Two electrons in FH⁸⁺, with neighbouring nuclei 0.4 bohr apart

Nuclei of charges 9 and 1 are fixed 0.4 bohr apart. In atomic units and in the continuum, an electron has h = −∇²/2 − Σ Zₖ/rₖ. Bound the lowest level E of H = h₁ + h₂ + 1/r₁₂.

Final and intermediate bounds are rounded outwards (lower ones down, upper ones up). Gaps come from the printed bounds.

1. The united atom. Sharing the kinetic energy and the repulsion as 9/10, 1/10 makes H an average of ions of charge 10. Their bare ground state has ⟨r₁₂⟩ = 7/32, so Bazley's projection gives E ≥ −100 + min(32/7, 75/2) = −668/7 ≥ −95.43.

2. The two lowest levels e₁ and e₂ of h. With K = (κ² − ∇²)/2, each 1/rₖ is K/κ on e^(−κrₖ) and at most K/(2κ) on its K-orthogonal complement (Coulomb Sturmians). In K's inner product their normalized overlap is S = (1 + κd)e^(−κd) at distance d. So h's nth level is at least −κ²/2 if Σ Zₖ + λₙ ≤ 2κ, where λₙ is the nth largest eigenvalue of SₖₗZₗ.
At κ = 9.52, S is at most 0.1068 (d = 0.4), and λ₁ is at most the largest row sum with the weights 1, 0.12:
nucleus 1: 9 + 0.12·0.1068 ≤ 9.013
nucleus 2: 1 + (9·0.1068)/0.12 = 9.01
As 10 + 9.013 ≤ 2·9.52, e₁ ≥ −9.52²/2 ≥ −45.32.
At κ = 5.50, S, rounded up by less than 0.001, is 0.355, and by interlacing λ₂ is at most the largest absolute row sum after removing nucleus 1:
nucleus 2: 1
As 10 + 1 ≤ 2·5.50, e₂ ≥ −15.13. Without repulsion, E ≥ −2·45.32 = −90.64.

3. Projecting on the unknown orbital. With Δ = e₂ − e₁, the dipole sum rule limits each coordinate's variance in h's ground state to 1/(2Δ), so ⟨r₁₂⟩ ≤ √(3/Δ) for two electrons in it. Bazley's bound 2e₁ + min(√(Δ/3), Δ) rises with both levels, so their lower bounds may stand in.
E ≥ −2·45.32 + min(√(30.19/3), 30.19) ≥ −87.47.

4. A trial state. Put both electrons in e^(−s) at nucleus 1, with s = 8.7r. Its kinetic energy is (1/2)·8.7², its self-repulsion is (5/8)·8.7, and its potential is 8.7·v(s), with v = 1/s − (1/s + 1)e^(−2s).
Charge 9 at the centre: v = 1.
Charge 1 at distance 0.4: s = 3.48 and v ≥ 0.28613.
So E ≤ 8.7² − 17.4·(9 + 0.28613) + (5/8)·8.7 ≤ −80.45.

Result: −87.47 ≤ E ≤ −80.45. Relative to the trial state's total binding, 80.45, the gaps are 18.6% (united atom), 12.7% (no repulsion) and 8.7% (sum rule). A Gaussian basis gives e₁ ≈ −43.01 and e₂ ≈ −13.04 (uncertified), with which step 3 would give −82.86. Every triplet lies above −45.32 − 15.13 = −60.45, so at least 20 above E.

Second case. Nuclei of charges 9 and 1 are fixed 0.6 bohr apart.

1. The united atom. As in the last case.

2. The two lowest levels e₁ and e₂ of h.
At κ = 9.52, S is at most 0.0222 (d = 0.6), and λ₁ is at most the largest row sum with the weights 1, 0.025:
nucleus 1: 9 + 0.025·0.0222 ≤ 9.001
nucleus 2: 1 + (9·0.0222)/0.025 = 8.992
As 10 + 9.001 ≤ 2·9.52, e₁ ≥ −9.52²/2 ≥ −45.32.
At κ = 5.50, S, rounded up by less than 0.001, is 0.159, and by interlacing λ₂ is at most the largest absolute row sum after removing nucleus 1:
nucleus 2: 1
As 10 + 1 ≤ 2·5.50, e₂ ≥ −15.13. Without repulsion, E ≥ −2·45.32 = −90.64.

3. Projecting on the unknown orbital. As in the last case.

4. A trial state. Put both electrons in e^(−s) at nucleus 1, with s = 8.7r. Its kinetic energy is (1/2)·8.7², its self-repulsion is (5/8)·8.7, and its potential is 8.7·v(s), with v = 1/s − (1/s + 1)e^(−2s).
Charge 9 at the centre: v = 1.
Charge 1 at distance 0.6: s = 5.22 and v ≥ 0.19153.
So E ≤ 8.7² − 17.4·(9 + 0.19153) + (5/8)·8.7 ≤ −78.80.

Result: −87.47 ≤ E ≤ −78.80. Relative to the trial state's total binding, 78.80, the gaps are 21.1% (united atom), 15.0% (no repulsion) and 11.0% (sum rule). A Gaussian basis gives e₁ ≈ −42.17 and e₂ ≈ −12.55 (uncertified), with which step 3 would give −81.20. Every triplet lies above −45.32 − 15.13 = −60.45, so at least 18.35 above E.

Third case. Nuclei of charges 9 and 1 are fixed 0.8 bohr apart.

1. The united atom. As in the last case.

2. The two lowest levels e₁ and e₂ of h.
At κ = 9.51, S is at most 0.0043 (d = 0.8), and λ₁ is at most the largest row sum with the weights 1, 0.01:
nucleus 1: 9 + 0.01·0.0043 ≤ 9.001
nucleus 2: 1 + (9·0.0043)/0.01 = 4.87
As 10 + 9.001 ≤ 2·9.51, e₁ ≥ −9.51²/2 ≥ −45.23.
At κ = 5.50, S, rounded up by less than 0.001, is 0.067, and by interlacing λ₂ is at most the largest absolute row sum after removing nucleus 1:
nucleus 2: 1
As 10 + 1 ≤ 2·5.50, e₂ ≥ −15.13. Without repulsion, E ≥ −2·45.23 = −90.46.

3. Projecting on the unknown orbital.
E ≥ −2·45.23 + min(√(30.1/3), 30.1) ≥ −87.30.

4. A trial state. Put both electrons in e^(−s) at nucleus 1, with s = 8.7r. Its kinetic energy is (1/2)·8.7², its self-repulsion is (5/8)·8.7, and its potential is 8.7·v(s), with v = 1/s − (1/s + 1)e^(−2s).
Charge 9 at the centre: v = 1.
Charge 1 at distance 0.8: s = 6.96 and v ≥ 0.14367.
So E ≤ 8.7² − 17.4·(9 + 0.14367) + (5/8)·8.7 ≤ −77.97.

Result: −87.30 ≤ E ≤ −77.97. Relative to the trial state's total binding, 77.97, the gaps are 22.4% (united atom), 16.0% (no repulsion) and 12.0% (sum rule). A Gaussian basis gives e₁ ≈ −41.75 and e₂ ≈ −11.99 (uncertified), with which step 3 would give −80.35. Every triplet lies above −45.23 − 15.13 = −60.36, so at least 17.61 above E.